Magnetization steps of spins 1/2 on a ring of 6 with a dangling site on each vertex

All 12 sites have spin s = 1/2. H = Σ J Sᵢ·Sⱼ over 12 bonds:
J = 1 on 1–2, 1–6, 1–7, 2–3, 2–8, 3–4, 3–9, 4–5, 4–10, 5–6, 5–11, 6–12
Bound the lowest energy E(S) of each total spin. With M the total Sᶻ, which M are provably the ground state's in H − hM?

Bounds on E(S) are rounded outwards (lower ones down, upper ones up), and the largest ε is rounded up. Gaps, steps and percentages come from the printed numbers.

The polarized state has E(6) = 12×0.25 = 3. A magnon Σ uᵢS⁻ᵢ lowers this by ε if εuᵢ = Σⱼ J sⱼ(uᵢ − uⱼ). Here Σⱼ J sⱼ is 1.5 on {1…6} and 0.5 on {7…12}, which leads to ε(ε − 1)(ε² − (3/2)ε + 1/4)²(ε² − (5/2)ε + 3/4)²(ε² − 3ε + 1) = 0. The largest ε is the top root of ε² − 3ε + 1, just under 2.6181. Magnons are bosons whose hard cores and SᶻSᶻ repulsion (J > 0) only raise the energy, so E(6 − k) ≥ 3 − 2.6181k, and ε is the saturation field.

For S = 4, split H − 3M into solvable pieces and their symmetry images, whose minima add up to a lower bound. S(A) sums the spins on the sites A, and a ⊗ b → c gives the sizes of two spins and of their sum. M′ is a piece's own M:
  0.5 S₁·S(2,7) − 0.75M′ is least at 1/2 ⊗ 1 → 1/2: 0.5×(−1) − 0.75×(1/2) = −0.875 [12 images]
Bonds in several pieces get their full J: 2×0.5 = 1 on 1–2, 1–7 (and bonds equivalent by symmetry). The pieces' fields total 4×0.75 = 3 on 1…6; 2×0.75 = 1.5 on 7…12. The field missing on single spins costs at most 6×1.5×(1/2) = 4.5. The sum is −12×0.875 − 4.5 = −15, so at M = S, E(S) ≥ −15 + 3S.

A moment bound minimizes ⟨H⟩ requiring only ⟨O†O⟩ ≥ 0 for spin polynomials O of a given degree (at degree 3, scalars and vectors on connected sites), and that S² acts as S(S+1) in the moments used. From degree 2 it also uses two facts about a sector's lowest state: ⟨[H, Sᵢ·Sⱼ×Sₖ]⟩ = 0, and ⟨[O, [H, O]]⟩ ≥ 0 for O = Σ c Sᵢ·Sⱼ. At S = 4 the sizes are 10 (<0.1 s), 160 (0.1 s) and 254 (0.2 s) moments. Certified bounds on E(S), with the pieces retuned for each S:
S | multiplets | magnons ≥ | pieces ≥ | degree 1 ≥ | degree 2 ≥ | degree 3 ≥ | trial ≤
5 | 11 | 0.381 | 0.000 | −5.666 | 0.381 | 0.381 | 0.382
4 | 54 | −2.237 | −3.000 | −6.975 | −1.917 | −1.889 | −1.883
3 | 154 | −4.855 | −4.500 | −7.878 | −3.448 | −3.397 | −3.369
2 | 275 | −7.473 | −5.000 | −8.471 | −4.293 | −4.232 | −4.171
1 | 297 | −10.091 | −5.500 | −8.831 | −4.833 | −4.779 | −4.736
0 | 132 | −12.709 | −6.000 | −9.001 | −5.170 | −5.164 | −5.162

Relative to the spectrum's width, about 3 + 5.162 = 8.162, the worst gaps to the trial energies are 92% for magnons (at S = 0), 14% for pieces (at S = 3), 74% for degree 1 (at S = 5), 1.5% for degree 2 (at S = 2) and 0.75% for degree 3 (at S = 2).

M = S is lowest wherever its trial energy − hS is below the lower bound − hS′ of every other spin S′. That proves these steps below saturation:
  M = 0 between h = 0 and −4.779 + 5.162 = 0.383
  M = 1 between h = −4.736 + 5.164 = 0.428 and −4.232 + 4.736 = 0.504
  M = 2 between h = −4.171 + 4.779 = 0.608 and −3.397 + 4.171 = 0.774
  M = 3 between h = −3.369 + 4.232 = 0.863 and −1.889 + 3.369 = 1.48
  M = 4 between h = −1.883 + 3.397 = 1.514 and 0.381 + 1.883 = 2.264
  M = 5 between h = 0.382 + 1.889 = 2.271 and 3 − 0.382 = 2.618
The widest of these, at 2/3 of the full M, spans 29% of the saturation field. The graph is bipartite, so Lieb–Mattis gives S = 0 at h = 0 without any numerics.